Young-diagram inequalities for an SU(4) strip with three sites, three triangles and three squares per cell

For each n ∈ ℤ, the sites aₙ, bₙ and cₙ have four states (colours), P swaps two sites, and

H = Σₙ [P(aₙ, bₙ) + P(bₙ, cₙ) + P(aₙ, cₙ) + P(aₙ, aₙ₊₁) + P(cₙ, cₙ₊₁) + P(bₙ, bₙ₊₁) + P(cₙ, aₙ₊₁)].

Bound the ground-state energy per cell, e, in exact rationals.

Bounds are rounded outwards (lower ones down, upper ones up), but values after ≈ are rounded to the nearest. The gap and percentages come from the printed bounds.

Averaged over n, let x = ⟨P(aₙ, bₙ) + P(bₙ, cₙ)⟩/2, y = ⟨P(aₙ, cₙ)⟩, z = ⟨P(aₙ, aₙ₊₁) + P(cₙ, cₙ₊₁)⟩/2, u = ⟨P(bₙ, bₙ₊₁)⟩ and v = ⟨P(cₙ, aₙ₊₁)⟩, so that e = 2x + y + 2z + u + v. A block here is two groups of sites, with one coupling inside each and one between them. The sum P(A) of all swaps in a group equals Σ(column − row) over the boxes of its Young diagram, which has at most four rows and is written by row lengths. The swaps across are P(A; B) = P(A ∪ B) − P(A) − P(B), and α⊗β → γ gives the diagrams of A, B and A ∪ B. A block's lowest level, averaged over its images under the lattice's symmetries, is a linear inequality on the means, and a linear program combines these.

Single bonds give x ≥ −1, y ≥ −1, z ≥ −1, u ≥ −1 and v ≥ −1, so e ≥ −2 − 1 − 2 − 1 − 1 = −7. Such blocks of three or four gain nothing in x, y, z, u and v alone.

Blocks of five sites:
- P(a₁, b₂, c₂, a₃; a₂) is least for [211]⊗[1] → [2111], at −5 + 2 = −3, so x + y + 2z ≥ −3 (the last optimum had −4).
- P(a₁, c₁, b₂; b₁, a₂) is least for [21]⊗[11] → [2111], at −5 − 0 + 1 = −4, so 3x + z + u + v ≥ −4 (was −6).
- P(b₁, a₂, c₂, b₃; b₂) is least for [211]⊗[1] → [2111], at −5 + 2 = −3, so x + u ≥ −3/2 (was −2).
- P(a₁, c₁, c₂, a₃; a₂) is least for [211]⊗[1] → [2111], at −5 + 2 = −3, so y + 2z + v ≥ −3 (was −4).
Then e = (1/5)(x + y + 2z) + (2/5)(3x + z + u + v) + (3/5)(x + u) + (1/5)y + (3/5)(y + 2z + v) ≥ −3/5 − 8/5 − 9/10 − 1/5 − 9/5 = −51/10 = −5.1. An optimal point is x = −3/5, y = −1, z = −7/10, u = −9/10, v = −3/5.

Blocks of six sites:
- P(a₁, c₁, b₂, c₂, a₃; a₂) is least for [221]⊗[1] → [2211], at −5 + 2 = −3, tied with [311]⊗[1] → [3111], so x + y + 2z + v ≥ −3 (was −18/5).
Then e = (x + y + 2z + v) + (x + u) ≥ −3 − 3/2 = −9/2 = −4.5. An optimal point is x = −7/13, y = −9/13, z = −5/13, u = −25/26, v = −1.

Bring in the uncoupled p = ⟨P(bₙ, aₙ₊₁) + P(cₙ, bₙ₊₁)⟩/2, q = ⟨P(aₙ, bₙ₊₁) + P(bₙ, cₙ₊₁)⟩/2 and r = ⟨P(bₙ, bₙ₊₂)⟩, which must cancel in the end:
- 3P(a₁, b₂, c₂; b₁, c₁, a₂) + 2P(b₁, c₁, a₂) is least for [21]⊗[21] → [2211], at 3(−5 − 0 − 0) + 2×0 = −15, tied with [3]⊗[111] → [3111], so 8x + 6y + 6z + 3u + 2v + 5p + 3q ≥ −15.
- P(a₁, c₁, b₂, c₂; b₁, a₂) is least for [211]⊗[2] → [2211], at −5 + 2 − 1 = −4, tied with [22]⊗[11] → [2211], [22]⊗[2] → [222] and [31]⊗[11] → [3111], so 3x + y + z + u + v + q ≥ −4.
- 2P(a₁, c₁, b₂; b₁, a₂) − P(b₁, a₂) is least for [111]⊗[2] → [2111], at 2(−5 + 3 − 1) − 1 = −7, tied with [21]⊗[11] → [2111] and [21]⊗[2] → [221], so 6x + 2z + 2u + 2v − p ≥ −7.
- 2P(c₁, b₂, b₃; b₁, c₂) − P(b₁, c₂) is least for [111]⊗[2] → [2111], at 2(−5 + 3 − 1) − 1 = −7, tied with [21]⊗[11] → [2111] and [21]⊗[2] → [221], so 4x + 2z + 2u + 2p − q + 2r ≥ −7.
- 2P(b₁, a₂; a₁) − P(b₁, a₂) is least for [11]⊗[1] → [111], at 2(−3 + 1) − (−1) = −3, tied with [2]⊗[1] → [21], so 2x + 2z − p ≥ −3.
- 3P(b₁, a₂, b₃; b₂) − P(b₁, a₂, b₃) is least for [111]⊗[1] → [1111], at 3(−6 + 3) − (−3) = −6, tied with [21]⊗[1] → [211] and [3]⊗[1] → [31], so 3x + 6u − p − q − r ≥ −6.
Then e = (1/174)(8x + 6y + 6z + 3u + 2v + 5p + 3q) + (9/58)(3x + y + z + u + v + q) + (47/58)(x + y + 2z + v) + (1/87)(6x + 2z + 2u + 2v − p) + (5/87)(4x + 2z + 2u + 2p − q + 2r) + (1/58)(2x + 2z − p) + (10/87)(3x + 6u − p − q − r) + (1/58)z ≥ −5/58 − 18/29 − 141/58 − 7/87 − 35/87 − 3/58 − 20/29 − 1/58 = −127/29 ≈ −4.3793. An optimal point is x = −13/29, y = −11/29, z = −1, u = −27/29, v = −5/29, p = 3/29, q = −5/29, r = −25/29.

Bring in the uncoupled t = ⟨P(aₙ, cₙ₊₁)⟩, which must cancel in the end:
- P(a₁, b₁, c₁, a₂, b₂, c₂) is least in [2211], at −1 − 2 − 3 + 1 = −5, so 4x + 2y + 2z + u + v + 2p + 2q + t ≥ −5.
- 2P(a₁, c₂; c₁) − P(a₁, c₂) is least for [11]⊗[1] → [111], at 2(−3 + 1) − (−1) = −3, tied with [2]⊗[1] → [21], so 2y + 2z − t ≥ −3.
- P(b₁, b₃) is ±1, so r ≥ −1.
Then e = (2/31)(4x + 2y + 2z + u + v + 2p + 2q + t) + (23/31)(x + y + 2z + v) + (3/31)(6x + 2z + 2u + 2v − p) + (1/31)(4x + 2z + 2u + 2p − q + 2r) + (3/31)(3x + 6u − p − q − r) + (2/31)(2y + 2z − t) + (3/31)u + (1/31)r ≥ −10/31 − 69/31 − 21/31 − 7/31 − 18/31 − 6/31 − 3/31 − 1/31 = −135/31 ≈ −4.3548. An optimal point is x = −11/31, y = −19/62, z = −117/124, u = −1, v = −14/31, p = 5/62, q = −9/62, r = −1, t = 1/2.

All two-group blocks of up to six among seven consecutive sites (ordered a₁, b₁, c₁, a₂, …), with 12 unknowns, give e ≥ −4.3294 from 11 inequalities, a separate certificate that is not printed. The uncoupled p, q, r and t were picked with hindsight, by trying subsets of the means in this program's certificate.

From above, take products of antisymmetrized blocks. A swap is −1 inside one, and between blocks its mean is the chance of equal colours. Periods of 1, 2, 3 and 4 cells were searched.
- Single sites, repeated every two cells: give colour 1 to a₁, b₂, colour 2 to b₁, a₂, colour 3 to c₁ and colour 4 to c₂. Then x = 0, y = 0, z = 0, u = 0 and v = 0, so e ≤ 0.
- Pairs, repeated every two cells: antisymmetrize a₁c₁ in colours {1, 2} and a₂c₂ in colours {3, 4}; give colour 1 to b₂ and colour 3 to b₁. Then x = 0, y = −1, z = 0, u = 0 and v = 0, so e ≤ −1.
- Up to four sites, repeated every four cells: antisymmetrize a₁b₁c₁a₂ in a singlet, b₂c₂a₃b₃ in a singlet and c₃a₄b₄c₄ in a singlet. Then x = (−6×1 + 2×1/4)/8 = −11/16, y = (−2×1 + 2×1/4)/4 = −3/8, z = (−2×1 + 6×1/4)/8 = −1/16, u = (3×1/4 − 1)/4 = −1/16 and v = (−3×1 + 1/4)/4 = −11/16, so e ≤ −21/8 = −2.625.

Numerically, weighted clusters of 8 sites certify e ≥ −4.055 (2 s for the best cluster tried), and a matrix-product state of bond dimension 32 certifies e ≤ −3.131 (39 s). The gap between the rational bounds −4.3294 (from all two-group blocks) and −21/8 is 1.70, about 35% of the best upper bound's depth below the infinite-temperature energy of 1.75.

The matrix-product state has x = −0.601, y = −0.873, z = −0.189, u = −0.237, v = −0.442, p = 0.189, q = 0.441, r = 0.042 and t = 0.149 (uncertified).

With coupling J on the v bonds, e = 2x + y + 2z + u + Jv. Leaving out the uncoupled pairs, the inequalities above give:

J | optimal x, y, z, u, v | e ≥
0 to 1 | −1, −1, −1/2, −1/2, 0 | −9/2
1 to 4 | −7/13, −9/13, −5/13, −25/26, −1 | −7/2 − J